Two bosons in a triple well, in one dimension

Two bosons (ħ = m = 1) move in the continuum on the whole line, in the potential v(x) = −3 exp(−(x + 2.25)²) − 3.5 exp(−(x + 0.25)²) − 3 exp(−(x − 2.25)²). They have the softened dipolar repulsion w(r) = 1/(r² + 1)^(3/2). E is the lowest level, and E′ the second level.

Bounds, including those on v, orbital energies and Onsager's cost, are rounded outwards (lower ones down, upper ones up). Tabulated gaps come from the printed numbers.

Cutting the line at ±7 with Neumann conditions can only lower E, and v ≥ −0.001 outside. With one or two particles out there, their repulsion dropped and the rest bounded as below, the energy is at least −2.713 − 0.001 = −2.714 or −2 × 0.001 = −0.002. So a lower bound for |x| < 7 holds on the whole line, up to −2.714.

Inside the cuts, orbitals 1 to 4 have energies of at least −2.713, −2.110, −1.942, −0.909. Dropping w gives E ≥ −2 × 2.713 = −5.426.

Onsager: w is positive definite, so the two particles with countercharges 0.5, 0.9 and 0.2 at −2.25, −0.25 and 2.25 have energy ≥ 0, self-terms included. In place of their repulsion, v gains 0.5w(|x + 2.25|) + 0.9w(|x + 0.25|) + 0.2w(|x − 2.25|), at a cost of ½(2 + 0.5² + 0.9² + 0.2²)w(0) + 0.45w(2) + 0.18w(2.5) + 0.1w(4.5) ≤ 1.601. The new levels inside the cuts give E ≥ −2 × 2.049 − 1.601 = −5.699, worse than dropping w.

A preliminary trial state gives E ≤ −4.98. Bazley's inequality w ≥ P[P(w + c)⁻¹P]⁻¹P − c holds for any projection P and shift c > 0. If P keeps the orbital products with energy under the cutoff −4.98 + c, all others stay at or above −4.98, and a finite matrix gives the bound. For the orbitals (1,1) alone, ⟨w⟩ ≈ 0.516 would become 1/2.064 − 0.15 ≈ 0.334 at c = 0.15. The cutoff −4.83 keeps one state and gives −5.091. The best trial state's main configurations in the first eight orbitals have these uncertified weights.
orbitals | energy | in that matrix's lowest state | in the best trial state
(1,1) | −2 × 2.713 = −5.426 | 1.0000 | 0.9149
(1,3) | −2.713 − 1.942 = −4.655 | left out | 0.0588
(2,2) | −2 × 2.110 = −4.220 | left out | 0.0113
(2,3) | −2.110 − 1.942 = −4.052 | left out | 0.0061
(1,4) | −2.713 − 0.909 = −3.622 | left out | 0.0039
(3,3) | −2 × 1.942 = −3.884 | left out | 0.0031
(2,4) | −2.110 − 0.909 = −3.019 | left out | 0.0006
all others | – | under 0.0005 | 0.0013

Rayleigh–Ritz with walls at ±7 gives upper bounds, and gaps are relative to w's effect, 0.440.
c | cutoff | Neumann states | lower | upper | gap | time
0.15 | −4.83 | 1 | −5.10 | −4.90 | 45% | 60 ms
0.7 | −4.28 | 3 | −5.010 | −4.946 | 15% | 60 ms
2 | −2.98 | 9 | −4.9892 | −4.9806 | 2.0% | 60 ms
5 | 0.02 | 43 | −4.9859 | −4.9847 | 0.27% | 60 ms
10 | 5.02 | 129 | −4.98556 | −4.98544 | 0.027% | 80 ms
30 | 25.02 | 456 | −4.9855319 | −4.9855292 | 0.00061% | 0.42 s
So −4.9855319 ≤ E ≤ −4.9855292. Even without w, the enclosures of the orbital energies would leave a gap of 1.4×10⁻⁶. Removing one particle leaves one particle in [−2.71263, −2.71262], costing 2.2728992 to 2.2729119.

The same method encloses the other states.
state | bound without w (inside the cuts) | main orbitals and weight | lower | upper | minus E
second level | −4.823 | (1,2), 70% | −4.661461 | −4.661447 | [0.3240682, 0.3240849]
third level | −4.655 | (1,3), 59% | −4.2658510 | −4.2658468 | [0.7196782, 0.7196851]

Other repulsions give:
w | E | E′ − E
0.1/(r² + 1)^(3/2) | [−5.37429, −5.37428] | [0.58080, 0.58082]
0.25/(r² + 1)^(3/2) | [−5.30048, −5.30047] | [0.54099, 0.54102]
0.5/(r² + 1)^(3/2) | [−5.18501, −5.18500] | [0.46590, 0.46592]
1.5/(r² + 1)^(3/2) | [−4.83250, −4.83248] | [0.22543, 0.22547]